How much do the electrons of Np³⁺ repel?

The neptunium ion Np³⁺ has 90 electrons and a fixed nucleus, with H = Σᵢ(−½∇ᵢ² − 93/rᵢ) + W (continuum, nonrelativistic, atomic units), where W sums 1/rᵢⱼ over 4005 pairs. Bound ⟨W⟩ and ⟨Σ1/rᵢ⟩ in an exact ground state, of energy E.

Bounds are rounded outwards (lower ones down, upper ones up). The gap and percentages come from the printed numbers.

The Hartree–Fock determinant [Rn] 5f⁴ ⁵I gives E ≤ −26330. So for any number t, a lower bound L on H + tW gives, in the ground state, t⟨W⟩ ≥ L − E ≥ L + 26330. Smearing the 90 electrons to Gaussians of width s lowers their repulsion, and their difference from a screening charge (charges q shaped like exp(−r²/a²)) has a positive Coulomb energy. Dropping that square gives Onsager's inequality W ≥ Σᵢu(rᵢ) − D, with u(r) = maxₛ[Σq erf(r/√(a² + s²))/r − 1/(√(2π)s)] and D = ΣΣqq′/√(π(a² + a′²)). That leaves independent electrons, whose lowest levels we add up. At t = 0, (q, a) = (3.9, 0.023), (15.2, 0.085), (37.8, 0.26), (31.9, 0.85) gives D ≤ 10121.55 (the unrounded sum of self-energies near 264, 1084, 2192, 478 and cross terms near 760, 637, 165, 2370, 640, 1531). At a few radii, with one term for each Gaussian and the smeared electron's self-energy last, adding the terms as rounded:

r | best s | u(r) | screened charge 93 − ru
0.01 | 0.012 | 162 + 199 + 164 + 42 − 33 = 534 | 87.7
0.03 | 0.016 | 113 + 191 + 163 + 42 − 25 = 484 | 78.5
0.1 | 0.035 | 39.0 + 133.2 + 155.0 + 42.1 − 11.4 = 357.9 | 57.2
0.3 | 0.083 | 13.0 + 50.6 + 110.9 + 40.5 − 4.8 = 210.2 | 29.9
1 | 0.30 | 3.90 + 15.20 + 37.79 + 28.18 − 1.33 = 83.74 | 9.3
3 | 1.2 | 1.30 + 5.06 + 12.59 + 10.59 − 0.33 = 29.21 | 5.4

Lower bounds on the filled levels of −½∇² − 93/r + u are 1s² −3806.37, 2s² −667.43, 2p⁶ −647.77, 3s² −171.23, 3p⁶ −161.18, 3d¹⁰ −141.99, 4s² −45.09, 4p⁶ −40.35, 4d¹⁰ −31.39, 4f¹⁴ −18.89, 5s² −11.09, 5p⁶ −9.18, 5d¹⁰ −5.80, 6s² −2.75, 6p⁶ −2.23, 5f⁴ −1.90, so E ≥ −16636.04 − 10121.55 ≥ −26758. That gap, 428 or 1.6% of the upper bound's size, gets divided by t, so t can't be small, while a large t distorts the atom.

The ground state's kinetic energy is |E| (virial theorem), so rescaling it gives the sharper 2|E| − t⟨W⟩ ≤ 2√(|E||L|). As |E| − √(|E||L|) grows with |E| here, 26330 may stand for |E|. The table shows both versions.

t | L | ⟨W⟩, plain | ⟨W⟩, rescaled
−1 | −39786 | ≤ 13456 | ≤ 12073
−0.7 | −35221 | ≤ 12702 | ≤ 11780
−0.5 | −32476 | ≤ 12292 | ≤ 11648
−0.3 | −29982 | ≤ 12174 | ≤ 11779
−0.2 | −28834 | ≤ 12520 | ≤ 12236
−0.15 | −28286 | ≤ 13040 | ≤ 12807
−0.07 | −27447 | ≤ 15958 | ≤ 15792
0.07 | −26115 | ≥ 3071 | ≥ 3077
0.15 | −25435 | ≥ 5966 | ≥ 6018
0.2 | −25038 | ≥ 6460 | ≥ 6541
0.3 | −24308 | ≥ 6740 | ≥ 6874
0.5 | −23070 | ≥ 6520 | ≥ 6735
0.7 | −22103 | ≥ 6038 | ≥ 6302

At t = −0.5, with u and D multiplied by 0.5, (q, a) = (2.4, 0.018), (9.8, 0.057), (31.8, 0.16), (45.9, 0.4) gives 0.5D ≤ 6930.70 (the unrounded sum of self-energies near 63.8, 336, 1261, 1051 and cross terms near 222, 267, 155, 1035, 628, 1912) and, per electron, the lower bounds 1s² −4020.67, 2s² −834.30, 2p⁶ −823.21, 3s² −293.24, 3p⁶ −286.98, 3d¹⁰ −275.03, 4s² −132.65, 4p⁶ −129.16, 4d¹⁰ −122.50, 4f¹⁴ −113.14, 5s² −72.62, 5p⁶ −70.72, 5d¹⁰ −67.14, 5f¹² −62.26, so H + tW ≥ −25545.16 − 6930.70 ≥ −32476. Hence ⟨W⟩ ≤ 2(26330 − √(26330 × 32476))/(−0.5) ≤ 11648.

At t = 0.3, with u and D multiplied by 1.3, (q, a) = (4.4, 0.025), (17.2, 0.098), (35.9, 0.33), (15.1, 1.2) gives 1.3D ≤ 9556.83 (the unrounded sum of self-energies near 402, 1566, 2025, 98.5 and cross terms near 1098, 700, 81.2, 2631, 316, 639) and, per electron, the lower bounds 1s² −3730.45, 2s² −615.19, 2p⁶ −591.29, 3s² −140.32, 3p⁶ −128.78, 3d¹⁰ −106.81, 4s² −27.91, 4p⁶ −23.06, 4d¹⁰ −14.12, 5s² −3.74, 4f¹⁴ −2.40, 5p⁶ −2.26, 5d¹⁰ −0.04, 12 at the edge of the continuum −0.01, so H + tW ≥ −14750.98 − 9556.83 ≥ −24308. Hence ⟨W⟩ ≥ 2(26330 − √(26330 × 24308))/0.3 ≥ 6874.

So 6874 ≤ ⟨W⟩ ≤ 11648, around the determinant's 9733. The width is 49% of that value and 11 times the energy gap, and rescaling removed 12% of the plain interval. The virial theorem also gives 93⟨Σ1/rᵢ⟩ = ⟨W⟩ + 2|E|, so ⟨Σ1/rᵢ⟩ is between (6874 + 52660)/93 ≥ 640 and (11648 + 53516)/93 ≤ 701. The determinant has 2 × 92.4 + 2 × 21.9 + 6 × 22.0 + 2 × 8.7 + 6 × 8.6 + 10 × 8.6 + 2 × 3.9 + 6 × 3.8 + 10 × 3.7 + 14 × 3.5 + 2 × 1.8 + 6 × 1.7 + 10 × 1.5 + 4 × 1.1 + 2 × 0.8 + 6 × 0.7 ≈ 671, subshell by subshell. The ratio of repulsion to nuclear attraction, ⟨W⟩/(⟨W⟩ + 2|E|), lies between 0.113 and 0.182.